The order of the low levels of CB⁹⁺ at R = 0.6 bohr

Two electrons move in the continuum around fixed nuclei: C and B are a distance R apart, where R = 0.6. In atomic units Ĥ = h₁ + h₂ + 1/r₁₂, with h = −∇²/2 − 6/r_C − 5/r_B. Energies omit the nuclear repulsion, 30/0.6 = 50. The point group is C∞v, of whose rotations about the z axis only multiples of 45° are used to sort the states. Levels are numbered 1¹Σ⁺, 2¹Σ⁺, … in each sector. How much of their order can be proved?

Bounds are rounded outwards (lower ones down, upper ones up). Gaps come from the printed numbers.

The states of h below −5.3 are counted by the eigenvalues above 1 of its Birman–Schwinger kernel. Expanding that in 1300 Sturmians, with a bound on the rest, shows that eigenvalue number 14 is at most 0.951, so there are only 13: 5×σ + 3×π + δ. Gaussian orbitals |i⟩ approximate those, and 3×σ + 2×π more allow for correlation. Bounds on their residuals prove h ≥ Σ eᵢ|i⟩⟨i| − 5.3(1 − P), where P projects on all 20. These are the main ones used below, with their radius about the centre of charge, their mean inverse distance from each kind of centre (which shows where they sit) and their e:

orbital | √⟨r²⟩ | ⟨1/r_C⟩ | ⟨1/r_B⟩ | e
1σ | 0.365 | 5.27 | 2.35 | −27.135
2σ | 0.452 | 2.71 | 4.68 | −20.682
1π | 0.671 | 1.80 | 1.66 | −11.381
3σ | 0.940 | 1.61 | 1.23 | −9.440
4σ | 0.82 | 1.70 | 1.74 | −8.036

Without repulsion a configuration has its bare energy, the sum of its e. A state with an electron outside P is only known to lie above −27.135 − 5.3 = −32.435, a ceiling on every bound from these orbitals. Bazley's projection restores part of the repulsion: by Cauchy–Schwarz, 1/r₁₂ is at least the operator that is (Q r₁₂ Q)⁻¹ on a set Q of configurations and 0 elsewhere, so that replacement lowers every level. Here Q holds all 400 products, and the true Ĥ in the same space gives upper bounds (5.6 s). Each gap is relative to the level's distance below the one-electron ion at −27.132.

level | leading configuration (uncertified) | its bare energy | lower | upper | gap
1¹Σ⁺ | (1σ)² 98% | −27.135 − 27.135 = −54.270 | −51.427 | −51.180 | 1.0%
1³Σ⁺ | 1σ 2σ over 99% | −27.135 − 20.682 = −47.817 | −46.189 | −46.155 | 0.18%
2¹Σ⁺ | 1σ 2σ 97% | −27.135 − 20.682 = −47.817 | −45.179 | −44.883 | 1.7%
3¹Σ⁺ | (2σ)² 98% | −20.682 − 20.682 = −41.364 | −38.848 | −38.561 | 2.5%
1³Π | 1σ 1π over 99% | −27.135 − 11.381 = −38.516 | −36.999 | −36.951 | 0.49%
1¹Π | 1σ 1π 98% | −27.135 − 11.381 = −38.516 | −36.796 | −36.677 | 1.2%
2³Σ⁺ | 1σ 3σ 99% | −27.135 − 9.440 = −36.575 | −35.357 | −35.316 | 0.50%
4¹Σ⁺ | 1σ 3σ 98% | −27.135 − 9.440 = −36.575 | −35.215 | −35.104 | 1.4%
3³Σ⁺ | 1σ 4σ 82% | −27.135 − 8.036 = −35.171 | −33.854 | −33.753 | 1.5%

The same calculation puts every other level at −33.731 or above, so exactly 4·1 + 1·2 + 3·3 + 1·6 = 21 states lie lower, counting each level's spin and spatial degeneracy. The proved order is 1¹Σ⁺ < 1³Σ⁺ < 2¹Σ⁺ < 3¹Σ⁺ < 1³Π < 1¹Π < 2³Σ⁺ < 4¹Σ⁺ < 3³Σ⁺.

Separate Temple–Lehmann bounds with correlated Gaussians narrow 1¹Σ⁺ to [−51.190661, −51.190550], 1³Σ⁺ to [−46.1568026, −46.1567450], 2¹Σ⁺ to [−44.89978, −44.89940] and 1³Π to [−36.95693, −36.95590].

Where one configuration makes up at least half of both a triplet and a singlet of the same symmetry, the best of these enclosures test Hund's rule. The means are those of the pure configuration in each spin:

configuration | levels | ⟨r₁₂⟩ | ⟨1/r₁₂⟩ | singlet − triplet | lower level
1σ 2σ | 1³Σ⁺, 2¹Σ⁺ | 0.671, 0.481 | 1.67, 2.96 | [1.2569650, 1.2574026] | triplet
1σ 1π | 1³Π, 1¹Π | 0.736, 0.670 | 1.60, 1.92 | [0.15990, 0.27993] | triplet
1σ 3σ | 2³Σ⁺, 4¹Σ⁺ | 0.915, 0.896 | 1.28, 1.53 | [0.101, 0.253] | triplet